Temple's bound with a proved gap for a 12-site piece of the triangular lattice in the Hubbard model

The sites, with one orbital each, lie on a triangular grid:

   1   2   3   4
 5   6   7   8   9
  10          11
    12

The 20 nearest-neighbour bonds are 1–2–3–4, 5–6–7–8–9, 1–5, 1–6, 2–6, 2–7, 3–7, 3–8, 4–8, 4–9, 5–10, 6–10, 8–11, 9–11 and 10–12. The Hamiltonian is H = −t Σ hᵢⱼ + U Σ nᵢ↑nᵢ↓, where hᵢⱼ = Σσ (c†ᵢσ cⱼσ + h.c.) hops along a bond. Here t = 1 and U = 3, so energies are in units of t.

With five electrons and total spin 1/2, this finite lattice model has 8,580 multiplets, with energies E₀ ≤ E₁ ≤ …. We bound E₀ from both sides, using only products of the Hamiltonian with vectors.

Bounds are rounded outwards: lower ones (including Temple's ρ) down, and upper ones (the mean energies) up. Differences and percentages come from the printed numbers.

Temple's inequality says that a state with mean energy m and variance σ² gives E₀ ≥ m − σ²/(ρ − m), provided that m < ρ ≤ E₁. It follows from ⟨(H − E₀)(H − ρ)⟩ ≥ 0. A Ritz value for E₁ is an upper bound, so it can't serve as ρ. But the repulsion is positive, so no level Eⱼ falls as U grows, and at U = 0 all are known. The one-electron levels are −3.7498, −2.8678, −1.5244, −0.7476, −0.2159, 0.2231, 0.6727, 1, 1.4263, 1.6768, 2 and 2.1066. Listing their occupations from the lowest up, the free doublets begin:

level | occupations | energy
E₀ | 221 | −14.7596
E₁ | 2201 | −13.9828
E₂ | 22001 | −13.4511
E₃ | 212 | −13.4162
E₄ | 220001 | −13.0121
E₅–E₆ | 2111 | −12.6394

The free E₁ gives ρ = −13.983, but at U = 3 the best trial state has m = −13.534992, which is above it. So start from E₄ ≥ −13.013 and raise U in steps, with the start and the steps planned from the numerical low spectrum up to the final U. Eⱼ ≥ x means that at most j levels lie below x, so finding i of them in a window under x leaves at most j − i below the window, there and at all larger U. Residuals verify each value to 10⁻⁴ (0.2 s in all, without the planning).

U | known | eigenvalues found below that | conclusion
0.8 | E₄ ≥ −13.013 | −13.0186, −13.0513 | E₂ ≥ −13.052
2.3 | E₂ ≥ −13.052 | −13.0630 | E₁ ≥ −13.064

So ρ = −13.064 is valid at U = 3, whereas such a chain from E₂ or E₃ is estimated to end near −13.47 or −13.43. The trial states are Lanczos vectors grown from the free ground doublet, which has Σ⟨nᵢ↑nᵢ↓⟩ = 0.0283 + 0.0533 + 0.0487 + 0.0328 + 0.0469 + 0.0886 + 0.0431 + 0.0935 + 0.0488 + 0.0360 + 0.0179 + 0.0012 = 0.5391, and so m ≈ −14.7596 + 3×0.5391. The tridiagonal matrix begins with −13.14, −3.71, −0.80, −0.20, −3.03 on its diagonal and 1.85, 2.81, 6.77, 5.28 beside it. Lehmann's bound is Temple's for the vector of the same Krylov space that makes it highest. Widths are shares of the 0.392 that m gains in all.

Lanczos steps | m ≥ E₀ | σ² | ρ − m | Temple | width | Lehmann | width
0 | −13.14257 | 3.436 | 0.07857 | −56.9 | 11163% | −56.9 | 11163%
1 | −13.493 | 0.275 | 0.429 | −14.14 | 165% | −14.09 | 152%
2 | −13.5168 | 0.0876 | 0.4528 | −13.72 | 52% | −13.66 | 37%
3 | −13.526 | 0.0269 | 0.462 | −13.585 | 15% | −13.567 | 10%
4 | −13.5295 | 0.0167 | 0.4655 | −13.566 | 9.3% | −13.548 | 4.7%
6 | −13.5330 | 0.00680 | 0.4690 | −13.548 | 3.8% | −13.5380 | 1.3%
8 | −13.53428 | 0.00262 | 0.47028 | −13.5399 | 1.4% | −13.5360 | 0.44%
10 | −13.53481 | 0.000939 | 0.47081 | −13.5369 | 0.53% | −13.53536 | 0.14%
12 | −13.53496 | 0.000181 | 0.47096 | −13.53535 | 0.099% | −13.53512 | 0.041%
15 | −13.534992 | 0.000020 | 0.470992 | −13.535035 | 0.011% | −13.535011 | 0.0048%

Taking E₀ ≈ −13.534992, after one step the upper bound is off by 0.042 and Temple's by 0.61. The inequality allows the admixed states to sit at ρ, 0.471 above E₀, while their typical excitation energy σ²/(m − E₀) is 0.275/0.042 ≈ 6.5. The numerical E₁ ≈ −12.858 in place of ρ would narrow Temple's last bracket by a factor of 1.44. Temple's last bound is −13.535035, and Lehmann's best gives −13.535011 ≤ E₀ ≤ −13.534992. This doublet is nondegenerate, with the next at least 0.470992 higher.